Entropy of a five-state model with exclusions on the square lattice

Each site of the infinite square lattice is in one of the states a, b, c, d, e. Nearest neighbours may not form the pairs ae, bb, bd, cc, cd, dd or de, in either order. All allowed configurations have weight 1. Bound κ = lim Z^(1/N), where Z sums these weights on a rectangle of N sites with free boundaries. The entropy per site is ln κ.

Bounds are rounded outwards (lower ones down, upper ones up). Gaps and percentages come from the printed numbers.

Let λₙ and μₙ be the growth factors of Z per row on an open strip and on a cylinder, with rows of n sites. Building Z column by column instead uses a matrix S that is symmetric, because the weights are mirror symmetric. Rayleigh's principle for S, with half of a strip as trial vector, gives κ^(n−m) ≥ λₙ/λₘ for odd m < n, and tr Sⁿ gives κⁿ ≤ μₙ for even n (Calkin–Wilf).

Each growth factor is the top eigenvalue of a transfer matrix T. Rows equivalent under spatial symmetry or exchanging b with c form one class. Entry (i, j) sums the weights of all rows of class j that can follow one of class i. Rows that are forbidden, or that nothing can follow, are left out.

Strip of 1, on a, b, d, e: T = [1 2 1 0; 1 1 0 1; 1 0 0 0; 0 2 0 1] has the characteristic factor x⁴ − 3x³ − 2x² + 5x + 1, so λ₁ ≈ 3.0896.
Strip of 2, on aa, ab, ad, bc, be, ee: T = [1 4 2 2 0 0; 1 3 1 1 2 0; 1 2 1 0 0 0; 1 2 0 1 2 1; 0 2 0 1 3 1; 0 0 0 2 4 1], so λ₂ ≈ 7.2617. Closing it changes nothing, so μ₂ = λ₂.
Strip of 3, on aaa, aab, aad, aba, abc, abe, ada, bab, bac, bad, bcb, bce, beb, bec, bee, dad, ebe, eee: T = [1 4 2 2 4 0 1 2 2 4 2 0 0 0 0 1 0 0; 1 3 1 2 3 2 1 1 1 1 1 2 0 0 0 0 0 0; 1 2 1 2 2 0 1 0 0 0 0 0 0 0 0 0 0 0; 1 4 2 1 2 0 0 2 2 4 1 0 2 2 0 1 0 0; 1 3 1 1 2 1 0 1 1 1 1 1 1 1 2 0 0 0; 0 2 0 0 1 1 0 2 2 2 1 1 2 2 2 0 0 0; 1 4 2 0 0 0 0 2 2 4 0 0 0 0 0 1 0 0; 1 2 0 2 2 4 1 1 0 0 1 2 0 0 0 0 2 0; 1 2 0 2 2 4 1 0 1 0 0 2 0 0 0 0 2 0; 1 1 0 2 1 2 1 0 0 0 0 0 0 0 0 0 0 0; 1 2 0 1 2 2 0 1 0 0 1 2 1 0 2 0 1 1; 0 2 0 0 1 1 0 1 1 0 1 2 1 1 3 0 1 1; 0 0 0 2 2 4 0 0 0 0 1 2 1 0 2 0 2 1; 0 0 0 2 2 4 0 0 0 0 0 2 0 1 2 0 2 1; 0 0 0 0 2 2 0 0 0 0 1 3 1 1 3 0 2 1; 1 0 0 2 0 0 1 0 0 0 0 0 0 0 0 0 0 0; 0 0 0 0 0 0 0 2 2 0 1 2 2 2 4 0 1 1; 0 0 0 0 0 0 0 0 0 0 2 4 2 2 4 0 2 1] maps (55, 46, 23, 52, 43, 41, 32, 45, 42, 21, 42, 38, 41, 38, 37, 11, 39, 38) to (946, 789, 392, 892, 736, 704, 554, 774, 729, 362, 722, 648, 703, 658, 630, 191, 675, 658), so 630/37 ≤ λ₃ ≤ 191/11. Numerically, λ₃ ≈ 17.170.
Cylinder of 3, on aaa, aab, aad, abc, bce, bee, eee: T = [1 6 3 6 0 0 0; 1 5 2 4 2 0 0; 1 4 2 2 0 0 0; 1 4 1 3 2 2 0; 0 2 0 2 3 4 1; 0 0 0 2 4 5 1; 0 0 0 0 6 6 1] maps (26, 23, 15, 21, 18, 17, 18) to (335, 291, 190, 266, 228, 217, 228), so 291/23 ≤ μ₃ ≤ 335/26. Numerically, μ₃ ≈ 12.691.
Cylinder of 4, on aaaa, aaab, aaad, aabc, abab, abac, abad, abcb, abeb, abec, adad, bcbc, bcbe, bcee, bebe, bece, beee, eeee: T = [1 8 4 8 4 4 8 8 0 0 2 2 0 0 0 0 0 0; 1 7 3 6 3 3 5 5 2 2 1 1 2 0 0 0 0 0; 1 6 3 4 2 2 4 2 0 0 1 0 0 0 0 0 0 0; 1 6 2 5 2 2 2 4 2 2 0 1 2 2 0 0 0 0; 1 6 2 4 3 2 4 4 4 4 1 1 2 0 2 2 0 0; 1 6 2 4 2 3 4 2 4 4 1 0 2 0 2 2 0 0; 1 5 2 2 2 2 4 1 2 2 1 0 0 0 0 0 0 0; 1 5 1 4 2 1 1 4 3 2 0 1 3 2 1 1 2 0; 0 2 0 2 2 2 2 3 5 4 0 1 3 2 2 2 2 0; 0 2 0 2 2 2 2 2 4 5 0 0 2 2 2 2 2 0; 1 4 2 0 2 2 4 0 0 0 1 0 0 0 0 0 0 0; 1 4 0 4 2 0 0 4 4 0 0 1 4 4 2 0 4 1; 0 2 0 2 1 1 0 3 3 2 0 1 4 4 2 1 5 1; 0 0 0 2 0 0 0 2 2 2 0 1 4 5 2 2 6 1; 0 0 0 0 2 2 0 2 4 4 0 1 4 4 3 2 6 1; 0 0 0 0 2 2 0 2 4 4 0 0 2 4 2 3 6 1; 0 0 0 0 0 0 0 2 2 2 0 1 5 6 3 3 7 1; 0 0 0 0 0 0 0 0 0 0 0 2 8 8 4 4 8 1] maps (43, 36, 22, 30, 37, 34, 21, 30, 29, 26, 14, 31, 27, 23, 29, 26, 25, 27) to (1441, 1218, 745, 998, 1235, 1141, 707, 1016, 973, 882, 471, 1033, 899, 771, 969, 881, 841, 909), so 998/30 ≤ μ₄ ≤ 882/26. Numerically, μ₄ ≈ 33.606.

Each eigenvalue lies between a Rayleigh quotient and the largest ratio (Tv)ᵢ/vᵢ of a positive vector (Collatz–Wielandt), and what follows uses those enclosures unrounded, or the exact values. The table takes the best m, and gives the least gap so far in ln κ over the entropy, Δ ≈ 0.862 per site. The times at n = 3 and 5 include finding μₙ.
n | m | κ ≥ | κ ≤ | gap/Δ | time
2 | 1 | 2.3503 | 2.6948 | 16% | <0.01 s
3 | 1 | 2.3574 | – | 16% | 0.01 s
4 | 3 | 2.3655 | 2.4078 | 2.1% | 0.02 s
5 | 3 | 2.3658 | – | 2.0% | 0.08 s
6 | 5 | 2.3664 | 2.3758 | 0.46% | 0.6 s
7 | 5 | 2.3665 | – | 0.46% | 0.8 s
8 | 7 | 2.3667 | 2.3693 | 0.13% | 19 s

Parity matters here: μ₃^(1/3) = 2.333 is below κ. The trial vector may also weight the states a, b, c, d, e along each side of the strip: (10, 9, 9, 6, 8) lifts √(λ₃/λ₁) from 2.3574 to 2.3650, and (7, 6, 6, 5, 6) lifts √(λ₅/λ₃) from 2.3658 to 2.3669.

Altogether 2.3669 ≤ κ ≤ 2.3693, so 0.8615 ≤ ln κ ≤ 0.8626. Averaging each interaction independently, like Pauling, gives κ ≈ 5 × (14/25)² = 1.5680, whose logarithm lies 48% of Δ below the lower bound.